An angle-dependent inverse-square term in three dimensions

(a) In polar coordinates in three dimensions, let K = −∇² − 1/r + V(θ)/r² with V = −2 cos θ − (1/2) cos²θ (ħ²/2m = 1). Decide whether K is bounded below, and if so enclose its lowest energy E₀.
(b) As in (a), with V = −2 cos θ − 2 cos²θ.
(c) As in (a), with V = −2 cos θ − 9 cos²θ.

Bounds are rounded outwards (lower ones down, upper ones up). Gaps and percentages come from the rounded numbers as printed.

(a) Let Λ be the lowest level of the angular operator H = L² + V. The radial problem has Λ/r², so by Hardy's inequality K is bounded below if Λ > −1/4, and not if Λ < −1/4. The ground state of H has no node, so work among functions of θ alone. The angular Laplacian is Δψ = ψ″ + ψ′ cot θ, with weight sin θ. With c = cos θ ∈ [−1, 1], V = −c²/2 − 2c.

For real W(θ), integrating ‖ψ′ + Wψ‖² by parts gives H = A†A + U, with A = d/dθ + W and U = V + div W − W², where div W = W′ + W cot θ. As A†A ≥ 0, Λ ≥ inf U, and a number lies under U if the difference can be written with no negative term. With W = (bc + a) sin θ, U = b²c⁴ + 2abc³ + (a² − b² + 3b − 1/2)c² + (−2ab + 2a − 2)c − a² − b, and inf U is largest near a = 0.917 and b = −0.0603. For W = (23/25 − 8c/125) sin θ,
  div W = −24c²/125 + 46c/25 + 8/125 and W² = −64c⁴/15625 + 368c³/3125 − 13161c²/15625 − 368c/3125 + 529/625
  U = 64c⁴/15625 − 368c³/3125 + 4697c²/31250 − 132c/3125 − 489/625
  U + 197/250 = (1 − c)[(52441/875000)(c − 70/229)² + c²(9403/175000 − 64c/15625)] ≥ 0
so Λ ≥ −197/250 = −0.788.

Take ψ = 1 + c + 2c²/5, so that ψ′ = (−4c/5 − 1) sin θ. Averaging over the normalized measure, ⟨cⁿ⁺²⟩/⟨cⁿ⟩ = (n + 1)/(n + 3) and odd moments vanish, so ⟨c²⟩ = 1/3, ⟨c⁴⟩ = 1/5 and ⟨c⁶⟩ = 1/7. Then
  norm = ⟨4c⁴/25 + 4c³/5 + 9c²/5 + 2c + 1⟩ = 4/125 + 3/5 + 1 = 204/125
  kinetic = ⟨−16c⁴/25 − 8c³/5 − 9c²/25 + 8c/5 + 1⟩ = −16/125 − 3/25 + 1 = 94/125
  potential = ⟨−2c⁶/25 − 18c⁵/25 − 5c⁴/2 − 23c³/5 − 9c²/2 − 2c⟩ = −2/175 − 1/2 − 3/2 = −352/175
and Λ ≤ (94/125 − 352/175)/(204/125) = −551/714 < −0.7717.

So −0.7880 ≤ Λ ≤ −0.7717, a gap of 3.1% of Λ's distance from the Hardy limit (0.524). Numerically (uncertified) Λ ≈ −0.77364. On the same scale the lower bound misses it by 2.7%, and the upper by 0.37%. As Λ < −1/4, K is unbounded below: shrinking a state sends its energy to −∞.

(b) With c = cos θ ∈ [−1, 1], V = −2c² − 2c.

With W = (bc + a) sin θ, U = b²c⁴ + 2abc³ + (a² − b² + 3b − 2)c² + (−2ab + 2a − 2)c − a² − b, and inf U is largest near a = 1.02 and b = 0.243. For W = (c/4 + 1) sin θ,
  div W = 3c²/4 + 2c − 1/4 and W² = −c⁴/16 − c³/2 − 15c²/16 + c/2 + 1
  U = c⁴/16 + c³/2 − 5c²/16 − c/2 − 5/4
  U + 63/40 = c⁴/16 + c³/2 − 5c²/16 − c/2 + 13/40 = (c − 3/4)²[(c + 1)(c/16 + 17/32) + 3/256] + (401/20480 − 5c/256) ≥ 0
so Λ ≥ −63/40 = −1.575.

Take ψ = 1 + 3c/2 + c², so that ψ′ = (−2c − 3/2) sin θ. Averaging over the normalized measure, ⟨cⁿ⁺²⟩/⟨cⁿ⟩ = (n + 1)/(n + 3) and odd moments vanish, so ⟨c²⟩ = 1/3, ⟨c⁴⟩ = 1/5 and ⟨c⁶⟩ = 1/7. Then
  norm = ⟨c⁴ + 3c³ + 17c²/4 + 3c + 1⟩ = 1/5 + 17/12 + 1 = 157/60
  kinetic = ⟨−4c⁴ − 6c³ + 7c²/4 + 6c + 9/4⟩ = −4/5 + 7/12 + 9/4 = 61/30
  potential = ⟨−2c⁶ − 8c⁵ − 29c⁴/2 − 29c³/2 − 8c² − 2c⟩ = −2/7 − 29/10 − 8/3 = −1229/210
and Λ ≤ (61/30 − 1229/210)/(157/60) = −1604/1099 < −1.459.

So −1.575 ≤ Λ ≤ −1.459, a gap of 9.4% of Λ's distance from the Hardy limit (1.23). Numerically (uncertified) Λ ≈ −1.4823. On the same scale the lower bound misses it by 7.5%, and the upper by 1.9%. As Λ < −1/4, K is unbounded below: shrinking a state sends its energy to −∞.

(c) With c = cos θ ∈ [−1, 1], V = −9c² − 2c.

With W = (kc² + bc + a) sin θ, U = k²c⁶ + 2bkc⁵ + (2ak + b² − k²)c⁴ + (2ab − 2bk + 4k)c³ + (a² − 2ak − b² + 3b − 9)c² + (−2ab + 2a − 2k − 2)c − a² − b, and inf U is largest near a = 1.74, b = 1.61 and k = −0.745. For W = (−4c²/5 + 8c/5 + 9/5) sin θ,
  div W = −16c³/5 + 24c²/5 + 26c/5 − 8/5 and W² = −16c⁶/25 + 64c⁵/25 + 24c⁴/25 − 208c³/25 − 89c²/25 + 144c/25 + 81/25
  U = 16c⁶/25 − 64c⁵/25 − 24c⁴/25 + 128c³/25 − 16c²/25 − 64c/25 − 121/25
  U + 29/5 = (c + 1)(1 − c)[(c − 3/5)²[(c + 1)(304/125 − 16c/25) + 1316/5625] + (196/5625)(c − 3/35)²] ≥ 0
so Λ ≥ −29/5 = −5.8.

Take ψ = 1 + 3c + 4c², so that ψ′ = (−8c − 3) sin θ. Averaging over the normalized measure, ⟨cⁿ⁺²⟩/⟨cⁿ⟩ = (n + 1)/(n + 3) and odd moments vanish, so ⟨c²⟩ = 1/3, ⟨c⁴⟩ = 1/5 and ⟨c⁶⟩ = 1/7. Then
  norm = ⟨16c⁴ + 24c³ + 17c² + 6c + 1⟩ = 16/5 + 17/3 + 1 = 148/15
  kinetic = ⟨−64c⁴ − 48c³ + 55c² + 48c + 9⟩ = −64/5 + 55/3 + 9 = 218/15
  potential = ⟨−144c⁶ − 248c⁵ − 201c⁴ − 88c³ − 21c² − 2c⟩ = −144/7 − 201/5 − 7 = −2372/35
and Λ ≤ (218/15 − 2372/35)/(148/15) = −2795/518 < −5.39.

So −5.80 ≤ Λ ≤ −5.39, a gap of 7.5% of Λ's distance from the Hardy limit (5.48). Numerically (uncertified) Λ ≈ −5.725. On the same scale the lower bound misses it by 1.4%, and the upper by 6.1%. As Λ < −1/4, K is unbounded below: shrinking a state sends its energy to −∞.